A lower bound worked in full for OCCHO with C2–H at 1.6 Å, (3e, 3o)

The model geometry is planar Cs, with these bond lengths in Å: C1–O1 1.15; C1–C2 1.40; C2–O2 1.26; C2–H 1.09. Angles: O1–C1–C2 180°, O2–C2–C1 119°, H–C2–C1 116°. From there C2–H is set to 1.6 Å, the pieces moving rigidly. H is the Coulomb Hamiltonian of 3 electrons in the 3 natural orbitals of a ²A″ CASSCF/cc-pVDZ solution, with 13 inner orbitals (11 a′, 2 a″) kept full.

Orbitals (Cs labels; main atomic weights):
1 (a′): σ(C2–H); H 1s 47%, C2 2p 33%
2 (a″): π*(C–O); O2 2p 38%, C1 2p 29%, C2 2p 18%
3 (a′): σ*(C2–H); H 1s 52%, C2 2p 25%

With E_pq = Σ_σ a†_pσ a_qσ, and leaving out the constant energy of the nuclei and inner orbitals, H = Σ h_pq E_pq + ½ Σ (pq|rs)(E_pq E_rs − δ_qr E_ps). The integrals below, rounded to whole millihartrees (mEh), define this finite model, whose lower bounds say nothing about the continuum. Those not related to them by permutation symmetry are zero.
h₁₁ = −1340, h₂₂ = −920, h₃₃ = −973, h₁₃ = 67
(11|11) = 534, (22|22) = 403, (33|33) = 570, (11|22) = 288, (11|33) = 535, (22|33) = 292
(12|12) = 7, (13|13) = 167, (23|23) = 7
(11|13) = 7, (12|23) = −7, (13|22) = −74, (13|33) = 17

Enclose its lowest doublet energy E by a trial state and a certificate short enough to check.

Energy bounds are rounded outwards (lower ones down, upper ones up), and floors on eigenvalues and the certificate's constant are rounded down. Gaps come from the printed energies.

The determinant Φ with occupations |210⟩ has E₀ = 2h₁₁ + h₂₂ + (11|11) + 2(11|22) − (12|12) = −2497. These orthogonal functions have its spin:
E₃₁²Φ/2, with coupling to Φ (13|13) = 167, lies −2h₁₁ + 2h₃₃ − (11|11) + (33|33) − 2(11|22) + 2(22|33) + (12|12) − (23|23) = 778 above it
On Φ and these, H − E₀ has the lower triangle [0; 167, 778]. The coefficients 1, −0.21 give E ≤ −2497 − 35.8302/1.0441 ≤ −2531.31. Full CI, which is numerically exact, gives E ≤ −2531.737, so the correlation energy E₀ − E is 34.737 mEh.

On 3 electrons, H is a sum over pairs of K = (h + h′)/2 + v, where h and h′ act on the pair's two electrons and v is their repulsion. A doublet has on average 1.5 singlet and 1.5 triplet pairs. Each costs at least K's lowest eigenvalue for its spin (the D condition). The normalized pair 11 has 2×(−1340)/2 + 534 = −806.0, and 12 has (−1340 − 920)/2 + 288 ± 7. Here are K's blocks, as rounded lower triangles, each with a floor on its eigenvalues that was proved by exact elimination.
Singlet 11, 13, 22, 33: [−806.0; 57.3, −454.5; 7.0, −9.9, −517.0; 167.0, 71.4, 7.0, −403.0] ≥ −868.5
Singlet 12, 23: [−835.0; −47.5, −647.5] ≥ −846.4
Triplet 12, 23: [−849.0; 33.5, −661.5] ≥ −854.9
Triplet 13: −788.5
So E ≥ −1.5×868.5 − 1.5×854.9 = −2585.1, a gap of 154% of the correlation energy.

Holes give the Q condition. The full shell has the Fock elements F₁₁ = −1340 + 534 + 2×288 − 7 + 2×535 − 167 = 666, F₂₂ = −920 + 403 + 2×288 − 7 + 2×292 − 7 = 629, F₃₃ = −973 + 570 + 2×535 − 167 + 2×292 − 7 = 1077 and F₁₃ = −50, and the energy tr(h + F) = −861. Its 3 holes have −F for h and the same repulsion, and form 1.5 singlet and 1.5 triplet pairs.
Singlet 11, 13, 22, 33: [−132.0; 45.3, −169.5; 7.0, −9.9, −226.0; 167.0, 59.4, 7.0, −507.0] ≥ −574.6
Singlet 12, 23: [−352.5; −56.0, −554.0] ≥ −568.6
Triplet 12, 23: [−366.5; 42.0, −568.0] ≥ −576.5
Triplet 13: −503.5
So E ≥ −861 − 1.5×574.6 − 1.5×576.5 ≥ −2587.7, a gap of 161%.

Subtracting squares first does better. Let γ_pq = ⟨E_pq⟩ and Γ_pq,rs = Σ_στ ⟨a†_pσ a†_qτ a_sτ a_rσ⟩ = Γ_qp,sr = Γ_rs,pq in a real state, so that ⟨H⟩ = Σ h_pq γ_pq + ½ Σ (pr|qs) Γ_pq,rs. ‖B‖² is ⟨B†B⟩ summed over any spin components, P†_pq = a†_p↑a†_q↓ + a†_q↑a†_p↓ (one term if p = q), and σ_pq = a†_p σ a_q with Pauli's matrices.
s₁ = ‖P†₁₁ + 0.75P†₁₃ + 0.2P†₃₃‖² = 2.165 − 1.5625γ₁₁ − 0.6025γ₃₃ − 1.8γ₁₃ + 0.5Γ₁₁,₁₁ + 0.5625Γ₁₃,₁₃ + 0.5625Γ₁₃,₃₁ + 0.02Γ₃₃,₃₃ + 1.5Γ₁₁,₁₃ + 0.2Γ₁₁,₃₃ + 0.3Γ₁₃,₃₃
s₂ = ‖σ₁₃ − 0.2σ₃₁ + 0.04σ₂₂‖² = 0.12γ₁₁ + 0.0048γ₂₂ + 3γ₃₃ − 2.08Γ₁₃,₁₃ − 1.04Γ₁₃,₃₁ − 0.0048Γ₂₂,₂₂ + 1.2Γ₁₁,₃₃ − 0.128Γ₁₂,₂₃ − 0.064Γ₁₂,₃₂

In ⟨H⟩ − 81.8s₁ − 102.9s₂, these coefficients change:
constant: −2.165×81.8 ≥ −177.1
γ₁₁: −1340 + 1.5625×81.8 − 0.12×102.9 ≈ −1224.54
γ₂₂: −920 − 0.0048×102.9 ≈ −920.49
γ₃₃: −973 + 0.6025×81.8 − 3×102.9 ≈ −1232.42
γ₁₃: 134 + 1.8×81.8 = 281.24
Γ₁₁,₁₁: 267 − 0.5×81.8 = 226.1
Γ₁₃,₁₃: 535 − 0.5625×81.8 + 2.08×102.9 ≈ 703.02
Γ₁₃,₃₁: 167 − 0.5625×81.8 + 1.04×102.9 ≈ 228
Γ₂₂,₂₂: 201.5 + 0.0048×102.9 ≈ 201.99
Γ₃₃,₃₃: 285 − 0.02×81.8 ≈ 283.36
Γ₁₁,₁₃: 14 − 1.5×81.8 = −108.7
Γ₁₁,₃₃: 167 − 0.2×81.8 − 1.2×102.9 = 27.16
Γ₁₂,₂₃: −14 + 0.128×102.9 ≈ −0.83
Γ₁₂,₃₂: −148 + 0.064×102.9 ≈ −141.41
Γ₁₃,₃₃: 34 − 0.3×81.8 = 9.46
Sharing each, unrounded, among its equal moments gives new integrals, and a new K.
Singlet 11, 13, 22, 33: [−772.34; 22.57, −297.45; 7.00, −9.90, −516.51; 27.16, 106.12, 7.00, −665.69] ≥ −778.98
Singlet 12, 23: [−777.51; −0.81, −777.45] ≥ −778.30
Triplet 12, 23: [−791.51; −0.02, −791.45] ≥ −791.52
Triplet 13: at least −753.46
So E ≥ −177.1 − 1.5×778.98 − 1.5×791.52 = −2532.85, a gap of 3.2%, and with the short trial state −2532.85 ≤ E ≤ −2531.31.

What each square buys, with the weights optimized afresh each time:
square | E ≥ with those up to it | E ≥ with all but it
s₁ | −2570.5 | −2571.6
s₂ | −2532.9 | −2570.5

A semidefinite program over all squares of aa, a†a† and a†a (DQG) certifies −2531.813 (a gap of 0.22%, in 0.02 s). Adding T1 and T2′, the sums of two squares of cubic operators whose three-electron terms cancel, gives −2531.738 (exact but for rounding).